A quantum Hall bilayer at total filling 2/5 of the n = 2 Landau level, with bare Coulomb repulsion

Spin-polarized electrons, half in each of two infinite planes, are confined to the n = 2 Landau level, at total filling ν = 2/5, with no tunnelling. Lengths are in magnetic lengths ℓ, and energies in e²/ℓ. The pair potential is v(r) = 1/r, with transform v̂(k) = 2π/k. The level's form factor is F = 1 − x + (1/8)x², with x = k². Between the layers it is v_o = v(√(r² + d²)), for separations d = 0.6, 1.5 and 4. We bound ε, the least interaction energy per particle less the uniform mean field, in this projected model.

Bounds are rounded outwards: lower ones and their terms down, and upper ones (the trial states' energies) up. Gaps and percentages come from the printed numbers.

A particle has on average aₘ ≥ 0 partners of relative angular momentum m in its own layer, and bₘ ≥ 0 in the other. The guiding centres Rⱼ have three nonnegative structure factors s = ⟨|Σⱼσⱼ exp(ik·Rⱼ)|²⟩/N, averaged over angles. In s₊, σ = 1 and the mean density's peak is removed; in s₋, σ = ±1 by layer; and in sₓ, σ flips the layer. With [f] = ∫s f exp(−x/2) dx, x = k² and Laguerre's Lₘ(x),

aₘ = 2/5 − 2(−1)ᵐ + ([Lₘ]₊ + [Lₘ]₋)/2, bₘ = 2/5 + ([Lₘ]₊ − [Lₘ]₋)/2, [Lₘ]ₓ = (−1)ᵐ(2 − bₘ).

The last relation holds because swapping a pair's labels is, by the statistics, swapping its positions. Likewise aₘ = 0 for even m. With U_± = F²(v̂ ± v̂_o)/(8π), ε = ε₀ + ([U₊]₊ + [U₋]₋)/2, where ε₀ = −½∫(U₊ + U₋) exp(−x/2) dx = −0.40146, rounded down. Since s ≥ 0, any W ≤ U has [W] ≤ [U], and any Y ≥ 0 has [Y] ≥ 0. A certificate is a W whose moment the constraints bound from below. Interval arithmetic proves each inequality for all x > 0.

d = 0.6.
W₊ = 0.0385L₀ − 0.00005L₁ + 0.02285L₂ + 0.00535L₃ + 0.03235L₄ + 0.00515L₅ = 0.10415 − 0.21685x + 0.2845x²/2 − 0.18625x³/6 + 0.0581x⁴/24 − 0.00515x⁵/120 ≤ U₊
W₋ = 0.0319L₀ + 0.00005L₁ + 0.01845L₂ + 0.00535L₃ + 0.02685L₄ + 0.00415L₅ = 0.08675 − 0.18115x + 0.2371x²/2 − 0.15425x³/6 + 0.0476x⁴/24 − 0.00415x⁵/120 ≤ U₋
Y = 0.0002L₀ − 0.0001L₁ + 0.0002L₂ + 0.0001L₄ − 0.0001L₅ = 0.0003 − 0.0002x − 0.0002x²/2 + 0.0006x³/6 − 0.0004x⁴/24 + 0.0001x⁵/120 ≥ 0

x | 0.5 | 1.2 | 1.4 | 2.1 | 4.9 | 6.9 | 9.9 | 12.7
U₊ | 0.1651 | 0.0001 | 0.0076 | 0.0737 | 0.1154 | 0.0003 | 1.027 | 5.614
W₊ | 0.0276 | 0.00004 | 0.0033 | 0.0339 | 0.0793 | −0.0010 | 0.9527 | 5.506
U₋ | 0.0345 | 0.00004 | 0.0026 | 0.0302 | 0.0671 | 0.0002 | 0.7573 | 4.430
W₋ | 0.0227 | −0.0003 | 0.0024 | 0.0282 | 0.0666 | −0.0097 | 0.7307 | 4.416
Y | 0.0002 | 0.0001 | 0.00004 | 0.0001 | 0.0014 | 0.0023 | 0.0047 | 0.0282

So [W₊]₊ + [W₋]₋ − [Y]ₓ = 0.3004 − 0.2083ν + 0.0068b₀ + 0.0046b₂ + 0.0107a₃ + 0.0056b₄ + 0.0093a₅ + 0.0011b₅, and ε ≥ −0.40146 + 0.10854 = −0.29292.

d = 1.5.
W₊ = 0.0418L₀ − 0.00005L₁ + 0.0229L₂ + 0.00925L₃ + 0.0326L₄ + 0.00625L₅ = 0.11275 − 0.23515x + 0.30875x²/2 − 0.20215x³/6 + 0.06385x⁴/24 − 0.00625x⁵/120 ≤ U₊
W₋ = 0.0413L₀ + 0.00005L₁ + 0.0223L₂ + 0.00935L₃ + 0.0326L₄ + 0.00635L₅ = 0.11195 − 0.23485x + 0.30945x²/2 − 0.20325x³/6 + 0.06435x⁴/24 − 0.00635x⁵/120 ≤ U₋
Y = 0.0002L₀ − 0.0001L₁ + 0.0001L₂ − 0.0001L₃ + 0.0001L₄ − 0.0001L₅ = 0.0001 + 0.0003x − 0.0006x²/2 + 0.0007x³/6 − 0.0004x⁴/24 + 0.0001x⁵/120 ≥ 0

x | 0.5 | 1.2 | 2.4 | 5.2 | 5.7 | 9.6 | 13.3 | 13.5
U₊ | 0.1343 | 0.0001 | 0.0819 | 0.0761 | 0.0439 | 0.6946 | 6.627 | 7.221
W₊ | 0.0297 | 0.00004 | 0.0560 | 0.0741 | 0.0435 | 0.6237 | 6.598 | 7.190
U₋ | 0.0652 | 0.0001 | 0.0673 | 0.0713 | 0.0415 | 0.6814 | 6.571 | 7.163
W₋ | 0.0291 | −0.0002 | 0.0560 | 0.0706 | 0.0388 | 0.6048 | 6.537 | 7.125
Y | 0.0002 | 0.0002 | 0.0002 | 0.0009 | 0.0011 | 0.0049 | 0.0508 | 0.0566

So [W₊]₊ + [W₋]₋ − [Y]ₓ = 0.3232 − 0.2255ν + 0.0007b₀ + 0.0007b₂ + 0.0186a₃ + 0.0001b₄ + 0.0126a₅, and ε ≥ −0.40146 + 0.11650 = −0.28496.

d = 4.
W₊ = 0.042L₀ + 0.0225L₂ + 0.01L₃ + 0.033L₄ + 0.0065L₅ = 0.114 − 0.2395x + 0.3155x²/2 − 0.207x³/6 + 0.0655x⁴/24 − 0.0065x⁵/120 ≤ U₊
W₋ = W₊ ≤ U₋

x | 0.5 | 1.2 | 2.5 | 5.3 | 7 | 9.4 | 13.3 | 13.4
U₊ | 0.1057 | 0.0001 | 0.0818 | 0.0676 | 0.0015 | 0.5705 | 6.599 | 6.891
W₊ | 0.0295 | −0.0003 | 0.0634 | 0.0665 | −0.0239 | 0.4790 | 6.521 | 6.811
U₋ | 0.0939 | 0.0001 | 0.0815 | 0.0676 | 0.0015 | 0.5705 | 6.599 | 6.891

So [W₊]₊ + [W₋]₋ = 0.324 − 0.228ν + 0.02a₃ + 0.013a₅, and ε ≥ −0.40146 + 0.11640 = −0.28506.

Upper bounds come from Hartree–Fock states. In a coherent one every electron is in the layers' even superposition, and in a staggered one each layer has its own shifted copy of the pattern.

State | d = 0.6 | d = 1.5 | d = 4
coherent uniform occupation | −0.1293 | −0.1151 | −0.1005
coherent stripes | −0.2494 (period 6.2) | −0.2238 (period 6.2) | −0.1916 (period 6.2)
coherent triangular Wigner crystal | −0.2347 | −0.2139 | −0.1827
coherent triangular crystal of 2-particle bubbles | −0.2506 | −0.2255 | −0.1929
coherent triangular crystal of 3-particle bubbles | −0.2538 | −0.2279 | −0.1950
coherent triangular crystal of 4-particle bubbles | −0.2432 | −0.2195 | −0.1888
staggered stripes | −0.2397 (period 11.4) | −0.2296 (period 6.3) | −0.2297 (period 6.2)
staggered triangular Wigner crystal | −0.2496 | −0.2498 | −0.2496
staggered square Wigner crystal | −0.2435 | −0.2465 | −0.2474
staggered square crystal of 2-particle bubbles | −0.2566 | −0.2462 | −0.2374

Optimized lower bounds follow, first from the pair constraints up to a given m, and last with one group of them left out.

Constraints | d = 0.6 | d = 1.5 | d = 4 | Time
s ≥ 0 alone | −0.4015 | −0.4015 | −0.4015 | –
m ≤ 1 | −0.4015 | −0.4015 | −0.4015 | 0.2 s
m ≤ 3 | −0.4015 | −0.4015 | −0.4015 | 0.3 s
m ≤ 5 | −0.2916 | −0.2836 | −0.2831 | 0.2 s
m ≤ 7 | −0.2890 | −0.2766 | −0.2750 | 0.2 s
m ≤ 11 | −0.2886 | −0.2765 | −0.2746 | 0.3 s
m ≤ 15 | −0.2884 | −0.2764 | −0.2746 | 0.5 s
m ≤ 19 | −0.2883 | −0.2764 | −0.2745 | 0.7 s
m ≤ 19 without the statistics' zeros | −0.2885 | −0.2764 | −0.2745 | –
m ≤ 18 without aₘ ≥ 0 | −0.3043 | −0.3024 | −0.3023 | –
m ≤ 19 without bₘ ≥ 0 | −0.2969 | −0.2773 | −0.2745 | –
m ≤ 19 without sₓ ≥ 0 | −0.2883 | −0.2764 | −0.2745 | –

With gaps relative to the best trial energy:
At d = 0.6, −0.2883 ≤ ε ≤ −0.2566 (12%).
At d = 1.5, −0.2764 ≤ ε ≤ −0.2498 (11%).
At d = 4, −0.2745 ≤ ε ≤ −0.2496 (10%).

The first amplitudes at the relaxations' optima are uncertified, and 0 means under 0.0005.

m | 0 | 1 | 2 | 3 | 4 | 5 | 6 | 7
pseudopotential Vₘ in a layer | 0.506 | 0.360 | 0.373 | 0.315 | 0.337 | 0.259 | 0.226 | 0.205
d = 0.6, Vₘ across | 0.415 | 0.341 | 0.320 | 0.293 | 0.273 | 0.244 | 0.220 | 0.201
d = 0.6, aₘ | 0 | 0.04 | 0 | 0 | 0 | 0 | 0 | 2.03
d = 0.6, bₘ | 0 | 1.70 | 0 | 0 | 0 | 0 | 0 | 2.08
d = 1.5, Vₘ across | 0.325 | 0.290 | 0.268 | 0.249 | 0.232 | 0.215 | 0.200 | 0.187
d = 1.5, aₘ | 0 | 0.10 | 0 | 0 | 0 | 0 | 0 | 0
d = 1.5, bₘ | 0 | 1.51 | 0 | 0.04 | 0 | 0.13 | 2.02 | 0
d = 4, Vₘ across | 0.197 | 0.187 | 0.179 | 0.171 | 0.164 | 0.157 | 0.151 | 0.145
d = 4, aₘ | 0 | 0.07 | 0 | 0 | 0 | 0 | 0 | 0
d = 4, bₘ | 0 | 0 | 1.20 | 1.76 | 0 | 0 | 0 | 0